Bazley's bounds for two charged anyons with statistics parameter 2/5 in a trap

Two anyons in a plane gain the phase exp(iπα), α = 2/5, on exchange, and their wavefunction vanishes at contact. They have H = ½(p₁² + p₂² + r₁² + r₂²) + V in oscillator units, with V = 0.8/r at distance r. E is the lowest level with relative angular momentum −2 + α and an unexcited centre of mass.

Bounds are rounded outwards (lower ones down, upper ones up). Gaps and other percentages come from the printed numbers.

Write the state as f(r) times the free r^(8/5) exp(−r²/4). On f, H = 18/5 + K + V, and means ⟨…⟩ have the weight r^(21/5) exp(−r²/2). Here Krᵏ = k rᵏ − k(k + 16/5) rᵏ⁻², so Kr² = −52/5 + 2r². ⟨Krᵏ⟩ = 0 and ⟨r⟩ = μ = √2 Γ(31/10)/Γ(13/5) ≈ 2.173930 give ⟨r⁻¹⟩ = (5/21)μ, ⟨r²⟩ = 26/5, ⟨r³⟩ = (31/5)μ, ⟨r⁴⟩ = 936/25 and ⟨r⁵⟩ = (1271/25)μ.

K has eigenfunctions f₀ = 1 and f₁ = 1 − (5/26)r², at 0 and 2, and ⟨f₁²⟩ = ⟨1 − (5/13)r² + (25/676)r⁴⟩ = 1 − 2 + 18/13 = 5/13. If P projects on the first n, Schwarz's inequality gives Bazley's V ≥ P(PV⁻¹P)⁻¹P. K plus this smaller operator is an n × n matrix with all other levels untouched, so its levels are lower bounds. V⁻¹ = r/0.8 needs
⟨f₀|r|f₀⟩ = ⟨r⟩ = μ
⟨f₀|r|f₁⟩ = ⟨r − (5/26)r³⟩ = μ − (31/26)μ = −(5/26)μ
⟨f₁|r|f₁⟩ = ⟨r − (5/13)r³ + (25/676)r⁵⟩ = μ − (31/13)μ + (1271/676)μ = (335/676)μ.
Normalized, V⁻¹ ≈ [[2.717, −0.8426], [−0.8426, 3.501]], which is inverted before rounding.
n = 1 gives the level 0.8/(μ) ≈ 0.368 < 2, so E − 18/5 ≥ 0.367.
For n = 2, inverting and adding K gives [[0.3977, 0.0957], [0.0957, 2.3086]], with lowest eigenvalue 1.35315 − √(0.95545² + 0.0957²) ≈ 0.393 < 4, so E − 18/5 ≥ 0.392.

From above, ⟨1/r − (5/26)r⟩ = (5/21)μ − (5/26)μ = (25/546)μ and ⟨1/r − (5/13)r + (25/676)r³⟩ = (5/21)μ − (5/13)μ + (155/676)μ = (1175/14196)μ give the Ritz matrix [[0.414, 0.128], [0.128, 2.374]], with lowest eigenvalue 1.394 − √(0.98² + 0.128²) ≈ 0.406. Here are the bounds on E − 18/5, with gaps relative to V's shift of this level, about 0.404.
n | lower | upper | gap
1 | 0.367 | 0.415 | 12%
2 | 0.392 | 0.406 | 3.5%
4 | 0.4010 | 0.4045 | 0.87%
8 | 0.40340 | 0.40426 | 0.21%
16 | 0.40401 | 0.40423 | 0.054%
32 | 0.404168 | 0.404218 | 0.012%
The last step divides the gap by 0.054/0.012 ≈ 4.5 ≈ 2^2.2, and 96% of the rest is the lower bound's, measured from the middle of the final enclosure. Even functions miss the cusp f′(0)/f(0) = 4/21. Inner projections and Rayleigh–Ritz on 6 powers of r, odd ones included (20 ms), give 0.4042159654 ≤ E − 18/5 ≤ 0.4042159754. Altogether 4.0042159654 ≤ E ≤ 4.0042159754.